Weighted cluster bounds for the site-dependent Hubbard model on a two-dimensional net with four-rings, hexagons and six sites per cell at n = 17/12

Spin-½ electrons move on an infinite two-dimensional lattice with sites A, B, C, D, E and F in each cell. Each cell's bonds, with the far end's cell offset in brackets, are of ten types:
  α: A–C
  β: A–E
  γ: B–C
  δ: C–F
  ζ: D–F
  θ: E–F
  ι: B–C(1,0)
  ν: E–F(1,0)
  ξ: D–B(0,1)
  π: F–C(0,1)
Coordination numbers are 2 for A and D, 3 for B and E, and 5 for C and F.

  H = −Σ_bonds t T_ij + Σ_sites U d_i,

with T_ij = Σ_σ (c†_iσ c_jσ + h.c.), n_i = n_i↑ + n_i↓ and d_i = n_i↑ n_i↓. Here t = 1; U = 4 on A, B and F; U = 0 on C, D and E. There are n = 17/12 electrons per site, or 17/2 per cell, and e is the ground-state energy per site. How well do clusters of 2 to 7 sites, and stars, bound e from below?

Bounds are rounded outwards (lower ones down, upper ones up), and levels are rounded down unless marked “about”. Unless stated otherwise, gaps and percentages come from the printed numbers.

Single bonds. Sharing each site's terms equally among its bonds writes H − μ Σ n_i, with μ = 5, as a sum of two-site operators h.
  α, 1 per cell (1 = A, 2 = C): h = −T_12 + 2 d_1 − 2.5 n_1 − n_2. Its lowest level, with three electrons, is −4.25 − 0.25√17 ≥ −5.2808.
  β, 1 per cell (1 = A, 2 = E): h = −T_12 + 2 d_1 − 2.5 n_1 − (5/3) n_2. Its lowest level, with three electrons, is −5.25 − (1/12)√193 ≥ −6.4078.
  γ, 1 per cell (1 = B, 2 = C): h = −T_12 + (4/3) d_1 − (5/3) n_1 − n_2. Its lowest level, with three electrons, is −10/3 − (1/3)√10 ≥ −4.3875.
  δ, 1 per cell (1 = C, 2 = F): h = −T_12 + 0.8 d_2 − (n_1 + n_2). Its lowest level, with two electrons, is −3.8425.
  ζ, 1 per cell (1 = D, 2 = F): h = −T_12 + 0.8 d_2 − 2.5 n_1 − n_2. Its lowest level, with three electrons, is −4.85 − 0.05√929 ≥ −6.3740.
  θ, 1 per cell (1 = E, 2 = F): h = −T_12 + 0.8 d_2 − (5/3) n_1 − n_2. Its lowest level, with three electrons, is −3.6 − (1/15)√346 ≥ −4.8401.
  ι, 1 per cell (1 = B, 2 = C): the same h as γ.
  ν, 1 per cell (1 = E, 2 = F): the same h as θ.
  ξ, 1 per cell (1 = D, 2 = B): h = −T_12 + (4/3) d_2 − 2.5 n_1 − (5/3) n_2. Its lowest level, with three electrons, is −67/12 − (1/12)√313 ≥ −7.0577.
  π, 1 per cell (1 = F, 2 = C): h = −T_12 + 0.8 d_1 − (n_1 + n_2). Its lowest level, with two electrons, is −3.8425.
A cell has ⟨Σ n_i⟩ = 8.5, so e ≥ [−5.2808 − 6.4078 − 4.3875 − 3.8425 − 6.374 − 4.8401 − 4.3875 − 4.8401 − 7.0577 − 3.8425 + 5 × 8.5]/6 ≥ −1.4601.

Stars. Give each site its own terms, with μ = 2.5, and half of each of its bonds. Its neighbours then enter through a single orbital 2, with hopping ½√(Σt²).
  A: Σt² = 2 × 1², so h = −√0.5 T_12 + 4 d_1 − 2.5 n_1, with lowest level −3.2517 at N = 2.
  B: Σt² = 3 × 1², so h = −√0.75 T_12 + 4 d_1 − 2.5 n_1, with lowest level −3.5211 at N = 2.
  C: Σt² = 5 × 1², so h = −√1.25 T_12 − 2.5 n_1, with lowest level −2.5 − 1.5√5 ≥ −5.8542 at N = 2.
  D: Σt² = 2 × 1², so h = −√0.5 T_12 − 2.5 n_1, with lowest level −2.5 − 0.5√33 ≥ −5.3723 at N = 2.
  E: Σt² = 3 × 1², so h = −√0.75 T_12 − 2.5 n_1, with lowest level −2.5 − 0.5√37 ≥ −5.5414 at N = 2.
  F: Σt² = 5 × 1², so h = −√1.25 T_12 + 4 d_1 − 2.5 n_1, with lowest level −3.9711 at N = 2.
So e ≥ [−3.2517 − 3.5211 − 5.8542 − 5.3723 − 5.5414 − 3.9711 + 2.5 × 8.5]/6 ≥ −1.0437.

Upper bounds come from trial states. Uncorrelated sites, filled at random so as to minimize just the on-site terms, have energy 0. A Hartree–Fock state in a doubled cell (local spins up to 0.43, a net spin of 0.04 per site, densities that differ by up to 0.18 on equivalent sites) gives e ≤ −0.6119. Separate strips holding 9/10 of the bonds, in matrix-product states of bond dimension 120, give e ≤ −0.6059. A gap is the distance from a lower bound to −0.6119, relative to the energy 0.6119 gained over the uncorrelated sites.

Anderson's clusters. Averaging a ground state over the lattice's symmetries keeps its energy and gives equivalent terms equal means. So if a cluster operator h has the same total coefficient, for each type of term, as one cell of H − μ Σ n_i, then 6e − 8.5μ = ⟨h⟩, which is at least the lowest level λ of h over all sectors of particle number and Sᶻ. Each bound has its own best μ, and a cluster's means refer to a mixture of the lowest states of h with the right density. Several clusters (I, II, …) may share h, and then their λ add. In equal sharing, each of them counts once for every symmetric copy that it has per cell. The table gives the lower bound on e when each total is shared equally, and when the shares are optimized. Sites are named by position, so B10 is site B of cell (1,0).
row | sites | shape | bonds | largest sector | equal weights | optimized | gap | seconds
(a) | A00 C00 E00 F00; D00 F00 B01 C01; B00 E00 C10 F10 | 4-ring; 4-ring; path | 1α 1β 1δ 1θ; 1γ 1ζ 1ξ 1π; 1δ 1ι 1ν | 36 | −1.1066 | −1.0716 | 75% | 0.2
(b) | A00 C00 D00 E00 F00; B01 D10 F10 B11 C11; E00 A10 C10 E10 F10 | 4-ring, one dangling site; 4-ring, one dangling site; 4-ring, one dangling site | 1α 1β 1δ 1ζ 1θ; 1γ 1ζ 1ι 1ξ 1π; 1α 1β 1δ 1θ 1ν | 100 | −1.0571 | −0.9532 | 56% | 0.5
(c) | A00 C00 E00 F00 F10; D00 F00 B01 C01 C11 | 4-ring, one dangling site; 4-ring, one dangling site | 1α 1β 1δ 1θ 1ν; 1γ 1ζ 1ι 1ξ 1π | 100 | −0.9885 | −0.9522 | 56% | 0.2
(d) | A00 B00 C00 D00 E00 F00; D00 E00 F00 B01 F10 C11 | 4-ring, two dangling sites; 6-ring | 1α 1β 1γ 1δ 1ζ 1θ; 1ζ 1θ 1ι 1ν 1ξ 1π | 400 | −0.9863 | −0.9215 | 51% | 0.6
(e) | A00 C00 D00 E00 F00 F10; D00 F00 A01 B01 C01 C11 | 4-ring, two dangling sites; 4-ring, two dangling sites | 1α 1β 1δ 1ζ 1θ 1ν; 1α 1γ 1ζ 1ι 1ξ 1π | 400 | −0.9762 | −0.9175 | 50% | 0.6
(f) | A00 C00 D00 E00 F00 B01 C01; A00 B00 C00 E00 F00 C10 F10 | two 4-rings; 4-ring, two 6-rings | 1α 1β 1γ 1δ 1ζ 1θ 1ξ 1π; 1α 1β 1γ 2δ 1θ 1ι 1ν | 1225 | −0.9901 | −0.8955 | 46% | 3
(g) | A00 C00 D00 E00 F00 B01 C01; B00 A10 B10 C10 E10 F10 F20 | two 4-rings; 4-ring, three dangling sites | 1α 1β 1γ 1δ 1ζ 1θ 1ξ 1π; 1α 1β 1γ 1δ 1θ 1ι 1ν | 1225 | −0.9833 | −0.8738 | 43% | 3
With equal weights (f) and (g) each lose to some smaller cluster. Optimized, (b) with 5 sites beats every equal-weight row.

Number the sites as listed, from 1. Row (c) has bonds α 12, β 13, δ 24, θ 34, ν 35 in I and γ 34, ζ 12, ι 35, ξ 13, π 24 in II. In its certificate, at μ = 3.08, h is the sum over rows of the coefficient times the average of the operators.
operators | equal share | mean at equal shares (uncertified) | optimized coefficient, rounded
d_i on F, total 4:
  I: d_4 | 1/3 | 0.30 | 2.39
  I: d_5 | 1/3 | 0.07 | 0.04
  II: d_2 | 1/3 | 0.15 | 1.57
n_i on C, total −3.08:
  I: n_2 | 1/3 | 1.52 | −0.93
  II: n_4 | 1/3 | 1.45 | −1.32
  II: n_5 | 1/3 | 1.70 | −0.83
n_i on F, total −3.08:
  I: n_4 | 1/3 | 1.19 | −1.34
  I: n_5 | 1/3 | 1.05 | −0.27
  II: n_2 | 1/3 | 0.94 | −1.47
The terms that leave no choice add −T_12 − T_13 − T_24 − T_34 − T_35 + 4 d_1 − 3.08 n_1 − 3.08 n_3 on I; −T_34 − T_12 − T_35 − T_13 − T_24 + 4 d_3 − 3.08 n_3 − 3.08 n_1 on II.
With 0, 1, 2, … electrons the lowest levels are about 0.00, −4.61, −8.97, −11.36, −13.36, −14.68, −14.736, −14.734, −14.702, −13.05, −10.97 on I; 0.00, −4.66, −8.94, −11.41, −13.56, −15.33, −16.84, −17.159, −17.158, −15.96, −13.99 on II. The proved minima give e ≥ [−14.7361 − 17.1590 + 3.08 × 8.5]/6 ≥ −0.9526. A separate certificate, not shown, has less rounded coefficients, and its own minima over all particle numbers give −0.9522. Equal weights let ⟨n_5⟩ in II exceed ⟨n_4⟩ in II by 0.25, and the optimum brings both to about 1.52.

Reweighting (c) gains 0.0363, or 10% of its gap at equal weights. By the unrounded bounds of separate runs, reweighting only d_i gives 40% of that gain and only n_i gives 30%.

The gap 0.3403 of (c) splits among the terms of H by the difference of their uncertified means:
term | coefficient per site | mean in the bound | in the best trial state | part of the gap
T_ij on α bonds | −1/6 | 0.969 | 0.498 | 0.079
T_ij on β bonds | −1/6 | 0.410 | 0.504 | −0.016
T_ij on γ bonds | −1/6 | 0.921 | 0.484 | 0.073
T_ij on δ bonds | −1/6 | 1.068 | 0.563 | 0.084
T_ij on ζ bonds | −1/6 | 0.603 | 0.580 | 0.004
T_ij on θ bonds | −1/6 | 0.710 | 0.603 | 0.018
T_ij on ι bonds | −1/6 | 1.181 | 0.460 | 0.120
T_ij on ν bonds | −1/6 | 0.666 | 0.597 | 0.012
T_ij on ξ bonds | −1/6 | 0.536 | 0.462 | 0.012
T_ij on π bonds | −1/6 | 1.130 | 0.562 | 0.095
d_i on A | 2/3 | 0.225 | 0.103 | −0.081
d_i on B | 2/3 | 0.199 | 0.135 | −0.043
d_i on F | 2/3 | 0.197 | 0.172 | −0.017

Result: −0.8738 ≤ e ≤ −0.6119, a gap of 43%. The lower bound comes from row (g), by a separate certificate that is not shown.